Casimir inequalities for a spin-½ Heisenberg strip with four sites, two triangles and one pendant spin per cell

Each cell n ∈ ℤ has spins aₙ, bₙ, cₙ and dₙ of length ½ (ħ = 1), and

H = Σₙ [aₙ·bₙ + aₙ·cₙ + aₙ·aₙ₊₁ + bₙ·cₙ + cₙ·dₙ + cₙ·aₙ₊₁].

Bound the ground-state energy per cell, e, in exact rationals by adding angular momenta.

Bounds and percentage ranges are rounded outwards (lower ends down, upper ends up), but a fraction's decimal after ≈ is rounded to the nearest. The gap and percentages come from the printed bounds.

Averaged over n, let x = ⟨aₙ·bₙ⟩, y = ⟨aₙ·cₙ⟩, z = ⟨aₙ·aₙ₊₁⟩, u = ⟨bₙ·cₙ⟩, v = ⟨cₙ·dₙ⟩ and w = ⟨cₙ·aₙ₊₁⟩, so that e = x + y + z + u + v + w. A block here is two groups of spins, with one coupling inside each and one between them. The pairs in a group of total length A add up to [A(A + 1) − Σs(s + 1)]/2, and groups of lengths A ≥ B have a scalar product in [−B(A + 1), AB]. A block's lowest level is a linear inequality on the means, and a linear program combines these.

Single bonds give x ≥ −3/4, y ≥ −3/4, z ≥ −3/4, u ≥ −3/4, v ≥ −3/4 and w ≥ −3/4, so e ≥ −3/4 − 3/4 − 3/4 − 3/4 − 3/4 − 3/4 = −9/2 = −4.5.

Blocks of three spins:
- (a₁ + b₁ + c₁)² ≥ 3/4 (spin ½ or more) puts its three pairs' sum at or above (3/4 − 3×3/4)/2, so x + y + u ≥ −3/4 (the last optimum had −9/4).
- a₁·(b₁ + a₂) ≥ −½×(1 + 1), so x + z ≥ −1 (was −3/2).
- (a₁ + c₁ + a₂)² ≥ 3/4 (spin ½ or more) puts its three pairs' sum at or above (3/4 − 3×3/4)/2, so y + z + w ≥ −3/4 (was −9/4).
- c₁·(b₁ + d₁) ≥ −½×(1 + 1), so u + v ≥ −1 (was −3/2).
- c₁·(d₁ + a₂) ≥ −½×(1 + 1), so v + w ≥ −1 (was −3/2).
Then e = (1/2)(x + y + u) + (1/2)(x + z) + (1/2)(y + z + w) + (1/2)(u + v) + (1/2)(v + w) ≥ −3/8 − 1/2 − 3/8 − 1/2 − 1/2 = −9/4 = −2.25. An optimal point is x = −1/2, y = 1/4, z = −1/2, u = −1/2, v = −1/2, w = −1/2.

Blocks of four spins:
- a₂·(a₁ + b₂ + a₃) ≥ −½×(3/2 + 1), so x + 2z ≥ −5/4 (was −3/2).
Then e = (2/3)(x + y + u) + (1/3)(x + 2z) + (1/3)(y + z + w) + (1/3)(u + v) + (2/3)(v + w) ≥ −1/2 − 5/12 − 1/4 − 1/3 − 2/3 = −13/6 ≈ −2.1667. An optimal point is x = −5/12, y = −1/12, z = −5/12, u = −1/4, v = −3/4, w = −1/4. Such blocks of five or six gain nothing in x, y, z, u, v and w alone.

Bring in the uncoupled p = ⟨aₙ·dₙ⟩, which must cancel in the end:
- With a₁ + c₁ of length 0 or 1, 2 (a₁ + c₁)·(b₁ + d₁ + a₂) + 5 a₁·c₁ is at least 0 − 15/4 = −15/4 or −5 + 5/4 = −15/4, so 2x + 5y + 2z + 2u + 2v + 2w + 2p ≥ −15/4.
- a₂·(a₁ + c₁ + b₂ + a₃) ≥ −½×(2 + 1), so x + 2z + w ≥ −3/2.
- With c₁ + d₁ of length 0 or 1, −2 a₁·(c₁ + d₁) + c₁·d₁ is at least 0 − 3/4 = −3/4 or −1 + 1/4 = −3/4, so −2y + v − 2p ≥ −3/4.
- c₁·(b₁ + d₁ + a₂) ≥ −½×(3/2 + 1), so u + v + w ≥ −5/4.
Then e = (1/4)(2x + 5y + 2z + 2u + 2v + 2w + 2p) + (1/4)(x + y + u) + (1/4)(x + 2z + w) + (1/4)(−2y + v − 2p) + (1/4)(u + v + w) ≥ −15/16 − 3/16 − 3/8 − 3/16 − 5/16 = −2. An optimal point is x = −3/4, y = 1/4, z = −1/4, u = −1/4, v = −3/4, w = −1/4, p = −1/4.

All two-group blocks of up to six among nine consecutive spins (ordered a₁, b₁, c₁, d₁, a₂, …), with 32 unknowns, stay at −2. The uncoupled p was picked with hindsight, by trying subsets of the means in this program's certificate.

From above, take products of blocks in which two groups at full length are coupled to their least total spin. The projection theorem gives the moments, and a bond between blocks has their product. Periods of 1 and 2 cells were searched.
- Single spins, repeated every two cells: point a₁, c₁, b₂, d₂ up and b₁, d₁, a₂, c₂ down. Then x = −1/4, y = 1/4, z = −1/4, u = −1/4, v = −1/4 and w = −1/4, so e ≤ −1.
- Pairs, repeated every cell: couple a₁ with b₁ to a singlet, so that ⟨a₁·b₁⟩ = −3/4; likewise c₁ with d₁. Then x = −3/4, y = 0, z = 0, u = 0, v = −3/4 and w = 0, so e ≤ −3/2 = −1.5.
- Up to five spins: nothing lower was found.

Numerically, locally translation-invariant density matrices on 11 spins certify e ≥ −1.791 (0.7 s for the best cluster tried), and a matrix-product state of bond dimension 32 certifies e ≤ −1.764 (0.6 s). The gap between the rational bounds −2 and −3/2 is 0.500, about 28% of |e| ≈ 1.764. By the numerical bounds, the rational lower bound's own error is 41 to 48% of that gap.

The matrix-product state has x = −0.502, y = 0.100, z = −0.261, u = −0.233, v = −0.625, w = −0.244 and p = −0.091 (uncertified). Its excess over −2 is the sum of each inequality's slack times its multiplier:

inequality | slack | multiplier | product
2x + 5y + 2z + 2u + 2v + 2w + 2p ≥ −15/4 | 0.338 | 1/4 | 0.085
x + y + u ≥ −3/4 | 0.115 | 1/4 | 0.029
x + 2z + w ≥ −3/2 | 0.232 | 1/4 | 0.058
−2y + v − 2p ≥ −3/4 | 0.107 | 1/4 | 0.027
u + v + w ≥ −5/4 | 0.148 | 1/4 | 0.037

These products, from the rounded means, add up to 0.236.

With coupling J on the w bonds, e = x + y + z + u + v + Jw. Keep to coupled pairs. Other blocks then matter too:
- a₂·(a₁ + a₃) ≥ −½×(1 + 1), so z ≥ −1/2.
- a₂·(c₁ + b₂) ≥ −½×(1 + 1), so x + w ≥ −1.

J | optimal x, y, z, u, v, w | e ≥
0 to 1/3 | −1/4, −1/4, −1/2, −1/4, −3/4, 0 | −2
1/3 to 5/3 | −5/12, −1/12, −5/12, −1/4, −3/4, −1/4 | −23/12 − (1/4)J
5/3 to 3 | −1/2, 0, −1/4, −1/4, −1/2, −1/2 | −3/2 − (1/2)J
3 to 4 | −1/4, 1/4, −1/4, −1/4, −1/4, −3/4 | −3/4 − (3/4)J